Testing second-order perturbation theory for a Coulomb-plus-quadratic potential in three dimensions

(a) A particle in three dimensions has H = −∇² + V with V = r²/2 − 4/r (ħ²/2m = 1). E₀ is its lowest energy. Let C be the energy through second order in P = r²/2. First order is too high and the second-order term is negative, which suggests E₀ ≥ C. Prove or refute this.
(b) As in (a), with V = r² − 4/r and P = r².

Bounds are rounded outwards (lower ones down, upper ones up), and in the proof C is rounded towards E₀. Gaps and percentages come from the rounded numbers as printed.

(a) The ground state has no node, so work among radial states. Here ∇²ψ = ψ″ + 2ψ′/r, with weight r².

Without P the state is φ = e^(−2r), at energy −4. Averaging over the normalized φ², ⟨rⁿ⁺¹⟩/⟨rⁿ⟩ = (n + 3)/4, so ⟨r²⟩ = 3/4, ⟨r³⟩ = 15/16, ⟨r⁴⟩ = 45/32 and ⟨r⁵⟩ = 315/128. Then the first order is ⟨r²/2⟩ = 3/8. The correction gφ solves −∇²g + 4g′ = 3/8 − r²/2, and matching powers gives g = −r³/24 − r²/16. The second order is
  ⟨g(P − 3/8)⟩ = ⟨−r⁵/48 − r⁴/32 + r³/64 + 3r²/128⟩ = −105/2048 − 45/1024 + 15/1024 + 9/512 = −129/2048
so C = −4 + 3/8 − 129/2048 = −7553/2048 < −3.6879.

Let E₁ be the next level in this sector. The Coulomb potential V₀ = −6/r has levels eₙ = −9/(n + 1)². Since
  r(V − V₀ − 7/3) = r³/2 − 7r/3 + 2 = (r − 5/4)²(r/2 + 5/4) + r/96 + 3/64 ≥ 0
min–max gives E₁ ≥ −9/4 + 7/3 = 1/12 > 0. If E₁ ≥ ρ, then (H − E₀)(H − ρ) ≥ 0, so a state of mean energy η < ρ and variance σ² gives Temple's bounds η − σ²/(ρ − η) ≤ E₀ ≤ η.

For ψ = φ = e^(−2r), (H + 4)ψ = (r²/2)φ. Averaging over the normalized φ², ⟨rⁿ⁺¹⟩/⟨rⁿ⟩ = (n + 3)/4, so ⟨r²⟩ = 3/4 and ⟨r⁴⟩ = 45/32. Then
  (ψ, (H + 4)ψ) = ⟨r²/2⟩ = 3/8
  ‖(H + 4)ψ‖² = ⟨r⁴/4⟩ = 45/128
so η = −4 + 3/8 = −29/8 and σ² = 45/128 − (3/8)² = 27/128. Thus E₀ ≥ −29/8 − (27/128)/(29/8) = −1709/464 > −3.6832. That exceeds C, so the claim is true here.

So −3.6832 ≤ E₀ ≤ −3.6250, a gap of 1.3% of the kinetic energy (4.58). Numerically (uncertified) E₀ ≈ −3.66668. On the same scale the lower bound misses it by 0.36%, and the upper by 0.91%. C ≈ −3.68799 lies below the numerical E₀ by 0.47% of that scale.

(b) Without P the state is φ = e^(−2r), at energy −4. Averaging over the normalized φ², ⟨rⁿ⁺¹⟩/⟨rⁿ⟩ = (n + 3)/4, so ⟨r²⟩ = 3/4, ⟨r³⟩ = 15/16, ⟨r⁴⟩ = 45/32 and ⟨r⁵⟩ = 315/128. Then the first order is ⟨r²⟩ = 3/4. The correction gφ solves −∇²g + 4g′ = 3/4 − r², and matching powers gives g = −r³/12 − r²/8. The second order is
  ⟨g(P − 3/4)⟩ = ⟨−r⁵/12 − r⁴/8 + r³/16 + 3r²/32⟩ = −105/512 − 45/256 + 15/256 + 9/128 = −129/512
so C = −4 + 3/4 − 129/512 = −1793/512 < −3.5019.

For real W(r), integrating ‖ψ′ + Wψ‖² by parts gives H = A†A + U, with A = d/dr + W and U = V + div W − W², where div W = W′ + 2W/r (it is enough to treat ψ that vanish near r = 0). As A†A ≥ 0, E₀ ≥ inf U, and a number lies under U if the difference can be written with no negative term. With W = br + a, U = (1 − b²)r² − 2abr + 3b − a² + (2a − 4)/r, and inf U is largest near a = 2.00 and b = 0.307. For W = 3r/10 + 2,
  div W = 9/10 + 4/r and W² = 9r²/100 + 6r/5 + 4
  U = 91r²/100 − 6r/5 − 31/10
  U + 3181/910 = 91r²/100 − 6r/5 + 36/91 = (91/100)(r − 60/91)² ≥ 0
so E₀ ≥ −3181/910 > −3.4957. That exceeds C, so the claim is true here.

Upper bound. The mean energy of any trial state is at least E₀. The state ψ = e^(−ar) has ⟨rⁿ⁺¹⟩/⟨rⁿ⟩ = (n + 3)/(2a), and kinetic energy a². So ⟨H⟩ = a² + 3/a² − 4a, which has a minimum near a = 2.26, and a = 7/3 gives E₀ ≤ 49/9 + 27/49 − 28/3 = −1472/441 < −3.3378.

A more flexible state does better. Take ψ = (1 + 4r/3)φ with φ = e^(−3r), so that ψ′/φ = −4r − 5/3. Averaging over the normalized φ², ⟨rⁿ⁺¹⟩/⟨rⁿ⟩ = (n + 3)/6, so ⟨1/r⟩ = 3, ⟨r⟩ = 1/2, ⟨r²⟩ = 1/3, ⟨r³⟩ = 5/18 and ⟨r⁴⟩ = 5/18. Then
  norm = ⟨16r²/9 + 8r/3 + 1⟩ = 16/27 + 4/3 + 1 = 79/27
  kinetic = ⟨16r² + 40r/3 + 25/9⟩ = 16/3 + 20/3 + 25/9 = 133/9
  potential = ⟨16r⁴/9 + 8r³/3 + r² − 64r/9 − 32/3 − 4/r⟩ = 40/81 + 20/27 + 1/3 − 32/9 − 32/3 − 12 = −1997/81
and E₀ ≤ (133/9 − 1997/81)/(79/27) = −800/237 < −3.3755.

So −3.4957 ≤ E₀ ≤ −3.3755, a gap of 2.4% of the kinetic energy (5.00). Numerically (uncertified) E₀ ≈ −3.38165. On the same scale the lower bound misses it by 2.3%, and the upper bounds −3.3378 and −3.3755 by 0.88% and 0.12%. C ≈ −3.50195 lies below the numerical E₀ by 2.4% of that scale.